Three particles on a line with contact forces, of masses 1, 3 and 1

In the 1D continuum (ħ = 1), three particles with masses 1, 3 and 1 have
H = p₁²/2 + p₂²/6 + p₃²/2 − δ(x₁₂) − 4δ(x₁₃) − 2δ(x₂₃).
E is the bottom of the spectrum at zero total momentum, with no exchange symmetry imposed. Here xᵢⱼ = xᵢ − xⱼ.

Final and intermediate bounds are rounded outwards (lower ones down, upper ones up). Percentage gaps come from the printed bounds.

1. Pairs. If the momentum k is conjugate to a separation x, the lowest level of ak² − gδ(x) is −g²/(4a). A sum of such terms is at least the sum of their minima, and repulsions can be dropped. If each particle splits its kinetic energy equally among its pairs, they get a = 1/3, 1/2, 1/3, and E ≥ −(1/(1/3) + 16/(1/2) + 4/(1/3))/4 = −11.75.

2. Better shares. Each of these momenta is conjugate to its pair's separation, and is squared using p₁ + p₂ + p₃ = 0:
k₁₂ = p₁/2 − p₂/2, k₁₂² = p₁²/2 + p₂²/2 − p₃²/4
k₁₃ = 0.57p₁ − 0.43p₃, k₁₃² = 0.57p₁² − 0.2451p₂² + 0.43p₃²
k₂₃ = 0.6p₂ − 0.4p₃, k₂₃² = −0.24p₁² + 0.6p₂² + 0.4p₃²
The kinetic energy is at least 0.22k₁₂² + 0.873k₁₃² + 0.449k₂₃², term by term:
p₁²: (1/2)·0.22 + 0.57·0.873 − 0.24·0.449 ≤ 1/2
p₂²: (1/2)·0.22 − 0.2451·0.873 + 0.6·0.449 ≤ 1/6
p₃²: −(1/4)·0.22 + 0.43·0.873 + 0.4·0.449 ≤ 1/2
So E ≥ −(1/0.22 + 16/0.873 + 4/0.449)/4 ≥ −7.946.

3. Local energy. The kinks of ψ = exp(−(1/4)(3|x₁₂| + 8|x₁₃| + 6|x₂₃|)) cancel every δ. With the particles in a given order, ψ decays along each gap at a rate that sums the coefficients across it. Let Q = Σ (change of rate at a particle)²/(its mass). With rates in units of 1/4, Hψ/ψ = −(1/32)Q. Up to symmetry the orders are
123: rates 11, 14; Q = 11² + 3²/3 + 14² = 320
132: rates 11, 9; Q = 11² + 2² + 9²/3 = 152
213: rates 9, 14; Q = 9²/3 + 5² + 14² = 248
By Barta's inequality the worst order, 123, gives E ≥ −(1/32)·320 = −10.

4. The same ψ as a trial state. An order's weight is its relative multiplicity (1 unless marked) over the product of its rates:
Σ weights = 1/154 + 1/99 + 1/126 = 17/693 ≤ 0.024532,
Σ weights·Q = 320/154 + 152/99 + 248/126 = 3868/693 ≥ 5.5815,
so E ≤ −(1/32)·5.5815/0.024532 ≤ −7.109.

Result: −7.946 ≤ E ≤ −7.109. Relative to the trial state's total binding, 7.109, the gaps are 65.3% (equal shares), 11.8% (tuned shares) and 40.7% (local energy). Orders equivalent to 123 hold 26.5% of ψ², and those equivalent to 132, with the largest weight, hold 41.2%.

The same argument bounds each pair of fragments. Their largest Q add up to one of these values, each shown for one split:
23 and 1: 6²/3 + 6² = 48
13 and 2: 8² + 8² = 128
12 and 3: 3² + 3²/3 = 12
So the break-up threshold is at least −(1/32)·128 = −4, and the cluster is bound by at least 3.109.

Second case. Three particles with masses 1, 1 and 3 have
H = p₁²/2 + p₂²/2 + p₃²/6 − 2δ(x₁₂) − 6δ(x₁₃) − 3δ(x₂₃).

1. Pairs. If each particle splits its kinetic energy equally among its pairs, they get a = 1/2, 1/3, 1/3, and E ≥ −(4/(1/2) + 36/(1/3) + 9/(1/3))/4 = −35.75.

2. Better shares. Each of these momenta is conjugate to its pair's separation, and is squared using p₁ + p₂ + p₃ = 0:
k₁₂ = 0.3p₁ − 0.7p₂, k₁₂² = 0.3p₁² + 0.7p₂² − 0.21p₃²
k₁₃ = 0.7p₁ − 0.3p₃, k₁₃² = 0.7p₁² − 0.21p₂² + 0.3p₃²
k₂₃ = 0.9p₂ − p₃/10, k₂₃² = −0.09p₁² + 0.9p₂² + p₃²/10
The kinetic energy is at least 0.324k₁₂² + 0.632k₁₃² + 0.451k₂₃², term by term:
p₁²: 0.3·0.324 + 0.7·0.632 − 0.09·0.451 ≤ 1/2
p₂²: 0.7·0.324 − 0.21·0.632 + 0.9·0.451 ≤ 1/2
p₃²: −0.21·0.324 + 0.3·0.632 + 0.1·0.451 ≤ 1/6
So E ≥ −(4/0.324 + 36/0.632 + 9/0.451)/4 ≥ −22.32.

3. Local energy. The kinks of ψ = exp(−(1/4)(4|x₁₂| + 18|x₁₃| + 9|x₂₃|)) cancel every δ. With rates in units of 1/4, Hψ/ψ = −(1/32)Q. Up to symmetry the orders are
123: rates 22, 27; Q = 22² + 5² + 27²/3 = 752
132: rates 22, 13; Q = 22² + 9²/3 + 13² = 680
213: rates 13, 27; Q = 13² + 14² + 27²/3 = 608
By Barta's inequality the worst order, 123, gives E ≥ −(1/32)·752 = −23.5.

4. The same ψ as a trial state.
Σ weights = 1/594 + 1/286 + 1/351 = 31/3861 ≤ 0.0080291,
Σ weights·Q = 752/594 + 680/286 + 608/351 ≥ 5.3758,
so E ≤ −(1/32)·5.3758/0.0080291 ≤ −20.92.

Result: −22.32 ≤ E ≤ −20.92. Relative to the trial state's total binding, 20.92, the gaps are 70.9% (equal shares), 6.7% (tuned shares) and 12.3% (local energy). Orders equivalent to 123 hold 21.0% of ψ², and those equivalent to 132, with the largest weight, hold 43.5%.

The same argument bounds each pair of fragments. Their largest Q add up to one of these values, each shown for one split:
23 and 1: 9² + 9²/3 = 108
13 and 2: 18² + 18²/3 = 432
12 and 3: 4² + 4² = 32
So the break-up threshold is at least −(1/32)·432 = −13.5, and the cluster is bound by at least 7.42.

Third case. Three particles with masses 3, 1 and 1 have
H = p₁²/6 + p₂²/2 + p₃²/2 − 6δ(x₁₂) − δ(x₁₃) − δ(x₂₃).

1. Pairs. If each particle splits its kinetic energy equally among its pairs, they get a = 1/3, 1/3, 1/2, and E ≥ −(36/(1/3) + 1/(1/3) + 1/(1/2))/4 = −28.25.

2. Better shares. Each of these momenta is conjugate to its pair's separation, and is squared using p₁ + p₂ + p₃ = 0:
k₁₂ = p₁/4 − 3p₂/4, k₁₂² = p₁²/4 + 3p₂²/4 − 3p₃²/16
k₁₃ = 0.06p₁ − 0.94p₃, k₁₃² = 0.06p₁² − 0.0564p₂² + 0.94p₃²
k₂₃ = 0.06p₂ − 0.94p₃, k₂₃² = −0.0564p₁² + 0.06p₂² + 0.94p₃²
The kinetic energy is at least 0.664k₁₂² + 0.327k₁₃² + 0.337k₂₃², term by term:
p₁²: (1/4)·0.664 + 0.06·0.327 − 0.0564·0.337 ≤ 1/6
p₂²: (3/4)·0.664 − 0.0564·0.327 + 0.06·0.337 ≤ 1/2
p₃²: −(3/16)·0.664 + 0.94·0.327 + 0.94·0.337 ≤ 1/2
So E ≥ −(36/0.664 + 1/0.327 + 1/0.337)/4 ≥ −15.07.

3. Local energy. The kinks of ψ = exp(−(1/4)(18|x₁₂| + 3|x₁₃| + 2|x₂₃|)) cancel every δ. With rates in units of 1/4, Hψ/ψ = −(1/32)Q. Up to symmetry the orders are
123: rates 21, 5; Q = 21²/3 + 16² + 5² = 428
132: rates 21, 20; Q = 21²/3 + 1² + 20² = 548
213: rates 20, 5; Q = 20² + 15²/3 + 5² = 500
By Barta's inequality the worst order, 132, gives E ≥ −(1/32)·548 = −137/8 ≥ −17.13.

4. The same ψ as a trial state.
Σ weights = 1/105 + 1/420 + 1/100 = 23/1050 ≤ 0.021905,
Σ weights·Q = 428/105 + 548/420 + 500/100 = 218/21 ≥ 10.380,
so E ≤ −(1/32)·10.380/0.021905 ≤ −14.80.

Result: −15.07 ≤ E ≤ −14.80. Relative to the trial state's total binding, 14.80, the gaps are 90.9% (equal shares), 1.8% (tuned shares) and 15.7% (local energy). Orders equivalent to 132 hold 10.9% of ψ², and those equivalent to 213, with the largest weight, hold 45.7%.

The same argument bounds each pair of fragments. Their largest Q add up to one of these values, each shown for one split:
23 and 1: 2² + 2² = 8
13 and 2: 3²/3 + 3² = 12
12 and 3: 18²/3 + 18² = 432
So the break-up threshold is at least −(1/32)·432 = −13.5, and the cluster is bound by at least 1.3.